Anticommuting sets for the Majorana–Hubbard model on a graph of eight sites and eight bonds

The γᵢ are Hermitian, with γᵢγⱼ + γⱼγᵢ = 2δᵢⱼ, and act on 16 states, of both fermion parities. A string is a Hermitian product such as iγ₁γ₂, and squares to 1. Enclose the lowest eigenvalue E₀ of
  (a) H = iγ₁γ₂ + iγ₁γ₃ − iγ₂γ₄ − iγ₃γ₄ − iγ₄γ₅ − iγ₅γ₆ + iγ₅γ₇ − iγ₇γ₈ + 2γ₁γ₂γ₃γ₄
  (b) H = −iγ₁γ₂ + 2iγ₁γ₃ + 3iγ₂γ₄ − iγ₃γ₄ + 2iγ₄γ₅ + 3iγ₅γ₆ + 2iγ₅γ₇ + 2iγ₇γ₈ − 2γ₁γ₂γ₃γ₄

Bounds are rounded outwards (lower ones down, upper ones up). Percentages come from the rounded numbers as printed.

(a) Giving each term its own lowest eigenvalue, E₀ ≥ −10. These terms anticommute:
  iγ₁γ₂ with iγ₁γ₃, iγ₂γ₄
  iγ₁γ₃ with iγ₃γ₄
  iγ₂γ₄ with iγ₃γ₄, iγ₄γ₅
  iγ₃γ₄ with iγ₄γ₅
  iγ₄γ₅ with iγ₅γ₆, iγ₅γ₇, γ₁γ₂γ₃γ₄
  iγ₅γ₆ with iγ₅γ₇
  iγ₅γ₇ with iγ₇γ₈
A sum Σ aP of mutually anticommuting strings squares to Σ a², so it is at least −√(Σ a²). Splitting the terms into such groups,
  iγ₁γ₂ + iγ₁γ₃ ≥ −√(1 + 1) = −√2
  −iγ₂γ₄ − iγ₃γ₄ ≥ −√(1 + 1) = −√2
  2γ₁γ₂γ₃γ₄ − iγ₄γ₅ ≥ −√(4 + 1) = −√5
  iγ₅γ₇ − iγ₇γ₈ ≥ −√(1 + 1) = −√2
  −iγ₅γ₆ ≥ −1
and E₀ ≥ −1 − 3√2 − √5 ≥ −7.4788.

Putting a = ⟨P⟩ gives Σ⟨P⟩² ≤ 1 on any such set. These inequalities can be added with weights, even where the sets overlap. The weighted sets
  5 × {iγ₁γ₂, iγ₁γ₃}
  5 × {iγ₂γ₄, iγ₃γ₄, iγ₄γ₅}
  7 × {iγ₄γ₅, γ₁γ₂γ₃γ₄}
  4 × {iγ₄γ₅, iγ₅γ₆, iγ₅γ₇}
  4 × {iγ₅γ₇, iγ₇γ₈}
add up to 5⟨iγ₁γ₂⟩² + 5⟨iγ₁γ₃⟩² + 5⟨iγ₂γ₄⟩² + 5⟨iγ₃γ₄⟩² + 16⟨iγ₄γ₅⟩² + 4⟨iγ₅γ₆⟩² + 8⟨iγ₅γ₇⟩² + 4⟨iγ₇γ₈⟩² + 7⟨γ₁γ₂γ₃γ₄⟩² ≤ 25. By Cauchy–Schwarz, with each squared coupling divided by its coefficient in that sum,
  ⟨H⟩² ≤ 25·(1/5 + 1/5 + 1/5 + 1/5 + 1/16 + 1/4 + 1/8 + 1/4 + 4/7) = 5765/112,
so E₀ ≥ −7.1745.

For an upper bound, start from the state with iγ₁γ₃ = −1, iγ₂γ₄ = iγ₅γ₆ = iγ₇γ₈ = 1. With c = cos θ and s = sin θ, U = exp(iθG/2) has U†PU = cP + i·sPG if P anticommutes with G. Apply U in turn for
  G = iγ₆γ₇, c₁ = 15/17, s₁ = −8/17
  G = iγ₂γ₅, c₂ = 40/41, s₂ = −9/41
Only products of the fixed strings have nonzero means in the starting state, so ⟨iγ₁γ₂⟩ = ⟨iγ₃γ₄⟩ = 0, ⟨iγ₁γ₃⟩ = −1, ⟨iγ₂γ₄⟩ = c₂ = 40/41, ⟨iγ₄γ₅⟩ = −s₂ = 9/41, ⟨iγ₅γ₆⟩ = c₁c₂ = 600/697, ⟨iγ₅γ₇⟩ = s₁c₂ = −320/697, ⟨iγ₇γ₈⟩ = c₁ = 15/17, ⟨γ₁γ₂γ₃γ₄⟩ = −c₂ = −40/41. This gives ⟨H⟩ = −1 − 40/41 − 9/41 − 600/697 − 320/697 − 15/17 + 2·(−40/41) = −4425/697 ≤ −6.3486.

Hence −7.1745 ≤ E₀ ≤ −6.3486, a gap of 13% of the trial energy's depth below the spectrum's mean (at 0). Numerically (uncertified) E₀ ≈ −6.3579, so the lower bound has 99% of the slack. In the numerical ground state the sets have Σ⟨P⟩² ≈ 1.00, 1.00, 1.00, 1.00, 0.99. Equality in the bound would need, among other things, ⟨iγ₃γ₄⟩ ≈ 0.70, ⟨iγ₁γ₂⟩ ≈ −0.70 and ⟨γ₁γ₂γ₃γ₄⟩ ≈ −1.00, where that state has −0.01, −0.02 and −0.97.

(b) Term by term, E₀ ≥ −18. Grouping the terms,
  −iγ₁γ₂ + 2iγ₁γ₃ ≥ −√(1 + 4) = −√5
  3iγ₂γ₄ − iγ₃γ₄ ≥ −√(9 + 1) = −√10
  2iγ₄γ₅ + 3iγ₅γ₆ + 2iγ₅γ₇ ≥ −√(4 + 9 + 4) = −√17
  −2γ₁γ₂γ₃γ₄ + 2iγ₇γ₈ ≥ −4 (term by term)
and E₀ ≥ −4 − √5 − √10 − √17 ≥ −13.5215.

The weighted sets
  2 × {iγ₁γ₂, iγ₁γ₃}
  3 × {iγ₂γ₄, iγ₃γ₄, iγ₄γ₅}
  2 × {iγ₄γ₅, γ₁γ₂γ₃γ₄}
  3 × {iγ₄γ₅, iγ₅γ₆, iγ₅γ₇}
  2 × {iγ₅γ₇, iγ₇γ₈}
add up to 2⟨iγ₁γ₂⟩² + 2⟨iγ₁γ₃⟩² + 3⟨iγ₂γ₄⟩² + 3⟨iγ₃γ₄⟩² + 8⟨iγ₄γ₅⟩² + 3⟨iγ₅γ₆⟩² + 5⟨iγ₅γ₇⟩² + 2⟨iγ₇γ₈⟩² + 2⟨γ₁γ₂γ₃γ₄⟩² ≤ 12. By Cauchy–Schwarz,
  ⟨H⟩² ≤ 12·(1/2 + 4/2 + 9/3 + 1/3 + 4/8 + 9/3 + 4/5 + 4/2 + 4/2) = 848/5,
so E₀ ≥ −13.0231.

For an upper bound, start from the state with iγ₁γ₃ = iγ₂γ₄ = iγ₅γ₆ = iγ₇γ₈ = −1. Apply U in turn for
  G = iγ₆γ₇, c₁ = 12/13, s₁ = 5/13
  G = iγ₂γ₅, c₂ = 40/41, s₂ = −9/41
Then ⟨iγ₁γ₂⟩ = ⟨iγ₃γ₄⟩ = 0, ⟨iγ₁γ₃⟩ = −1, ⟨iγ₂γ₄⟩ = −c₂ = −40/41, ⟨iγ₄γ₅⟩ = s₂ = −9/41, ⟨iγ₅γ₆⟩ = −c₁c₂ = −480/533, ⟨iγ₅γ₇⟩ = −s₁c₂ = −200/533, ⟨iγ₇γ₈⟩ = −c₁ = −12/13, ⟨γ₁γ₂γ₃γ₄⟩ = c₂ = 40/41. This gives ⟨H⟩ = 2·(−1) + 3·(−40/41) + 2·(−9/41) + 3·(−480/533) + 2·(−200/533) + 2·(−12/13) − 2·(40/41) = −164/13 ≤ −12.6153.

Hence −13.0231 ≤ E₀ ≤ −12.6153, a gap of 3.2% of the trial energy's depth below the spectrum's mean (at 0). Numerically E₀ ≈ −12.6226, so the lower bound has 98% of the slack. In the ground state the sets have Σ⟨P⟩² ≈ 1.00, 1.00, 1.00, 1.00, 1.00. Equality in the bound would need, among other things, ⟨iγ₁γ₂⟩ ≈ 0.46, ⟨iγ₃γ₄⟩ ≈ 0.31 and ⟨iγ₅γ₆⟩ ≈ −0.92, where that state has 0.01, −0.002 and −0.90.